A one-dimensional mixture of three Bose gases with contact repulsion

Spinless particles fill an infinite line, with ħ = 1, total density 1 and pair potentials λc δ(x − x′). We bound the ground-state energy per particle, E, at λ = 0.05, 0.2, 0.5 and 2.

Species | Density | Mass | c with A | c with B | c with C
A (boson) | 0.1 | 1 | 4 | 4 | 0
B (boson) | 0.7 | 0.5 | 4 | 4 | 4
C (boson) | 0.2 | 5 | 0 | 4 | 2

Bounds on E and e(γ) are rounded outwards (lower ones down, upper ones up). Gaps come from the printed numbers.

A Lieb–Liniger gas of density n, inverse mass μ and coupling g has the energy density μn³e(γ)/2, with γ = g/(μn). Here e rises from γ at weak coupling to π²/3, and is enclosed from its integral equation, at the unrounded γ. The lowest state of any symmetry is bosonic, so this is a lower bound for any set of species that share μ and g. Split H into such pieces, where the μ's of those that hold a species add to at most its 1/mass, and the g's of those that hold a pair to at most its λc. The pieces' energies add to a lower bound.

λ | Piece | n | μ | g | γ | e(γ) ≥ | Energy
0.05 | AB | 0.8 | 1 | 0.11 | 0.138 | 0.1170 | 0.02995
0.05 | BC | 0.9 | 0.2 | 0.0883 | 0.491 | 0.3601 | 0.02625
0.05 | B | 0.7 | 0.8 | 0.0017 | 0.00304 | 0.002937 | 0.00040
So E ≥ 0.0566. Unused coupling: AA 0.09, AB 0.09, BC 0.1117, CC 0.0117.
0.2 | AB | 0.8 | 1 | 0.49 | 0.613 | 0.43305 | 0.11086
0.2 | BC | 0.9 | 0.2 | 0.21 | 1.17 | 0.71814 | 0.05235
0.2 | B | 0.7 | 0.8 | 0.1 | 0.179 | 0.14860 | 0.02039
So E ≥ 0.1836. Unused coupling: AA 0.31, AB 0.31, BC 0.59, CC 0.19.
0.5 | AB | 0.8 | 1 | 1.2 | 1.50 | 0.8622 | 0.2207
0.5 | BC | 0.9 | 0.2 | 0.39 | 2.17 | 1.106 | 0.0806
0.5 | B | 0.7 | 0.8 | 0.41 | 0.732 | 0.5004 | 0.0687
So E ≥ 0.370. Unused coupling: AA 0.8, AB 0.8, BC 1.61, CC 0.61.
2 | AB | 0.8 | 1 | 4.3 | 5.38 | 1.828 | 0.4680
2 | BC | 0.9 | 0.2 | 1.3 | 7.22 | 2.067 | 0.1507
2 | B | 0.7 | 0.8 | 2.4 | 4.29 | 1.641 | 0.2251
So E ≥ 0.843. Unused coupling: AA 3.7, AB 3.7, BC 6.7, CC 2.7.

From above, a group of species shares one Lieb–Liniger wavefunction, with μ averaged over its particles and g over its pairs. Groups that overlap are independent, and add the mean field λc n n′ for each two of their species. Separate domains divide the line; n is then the density inside one, and its energy is weighted by its share.

λ | Group | Domain (share) | n | μ | g | γ | e(γ) ≤ | Energy
0.05 | A | 1 (0.19) | 10/19 | 1 | 0.2 | 0.380 | 0.28988 | 0.00401
0.05 | C | 1 (0.19) | 20/19 | 0.2 | 0.1 | 0.475 | 0.35057 | 0.00777
0.05 | B | 2 (0.81) | 70/81 | 2 | 0.2 | 0.116 | 0.099877 | 0.05221
So E ≤ 0.0640.
0.2 | A | 1 (0.19) | 10/19 | 1 | 0.8 | 1.52 | 0.8705 | 0.01206
0.2 | C | 1 (0.19) | 20/19 | 0.2 | 0.4 | 1.90 | 1.016 | 0.02252
0.2 | B | 2 (0.81) | 70/81 | 2 | 0.8 | 0.463 | 0.3430 | 0.17932
So E ≤ 0.2139.
0.5 | A | 1 (0.18) | 5/9 | 1 | 2 | 3.60 | 1.499 | 0.0231
0.5 | C | 1 (0.18) | 10/9 | 0.2 | 1 | 4.50 | 1.682 | 0.0415
0.5 | B | 2 (0.82) | 35/41 | 2 | 2 | 1.17 | 0.7204 | 0.3675
So E ≤ 0.433.
2 | A | 1 (0.16) | 0.625 | 1 | 8 | 12.8 | 2.477 | 0.0484
2 | C | 1 (0.16) | 1.25 | 0.2 | 4 | 16.0 | 2.609 | 0.0815
2 | B | 2 (0.84) | 5/6 | 2 | 8 | 4.80 | 1.736 | 0.8439
So E ≤ 0.974.

Method | λ = 0.05 | λ = 0.2 | λ = 0.5 | λ = 2
E ≥, pieces of one species (0.02 s per λ) | 0.0430 | 0.1432 | 0.289 | 0.648
E ≥, pieces of up to two species (0.04 s) | 0.0566 | 0.1836 | 0.370 | 0.843
E ≥, pieces of up to three species (0.07 s) | 0.0566 | 0.1836 | 0.370 | 0.843
E ≤, all independent | 0.0851 | 0.3113 | 0.710 | 2.329
E ≤, one group | 0.0809 | 0.2763 | 0.572 | 1.347
E ≤, all apart | 0.0752 | 0.2534 | 0.517 | 1.187
E ≤, best grouping | 0.0640 | 0.2139 | 0.433 | 0.974
best gap/upper bound | 12% | 14% | 15% | 13%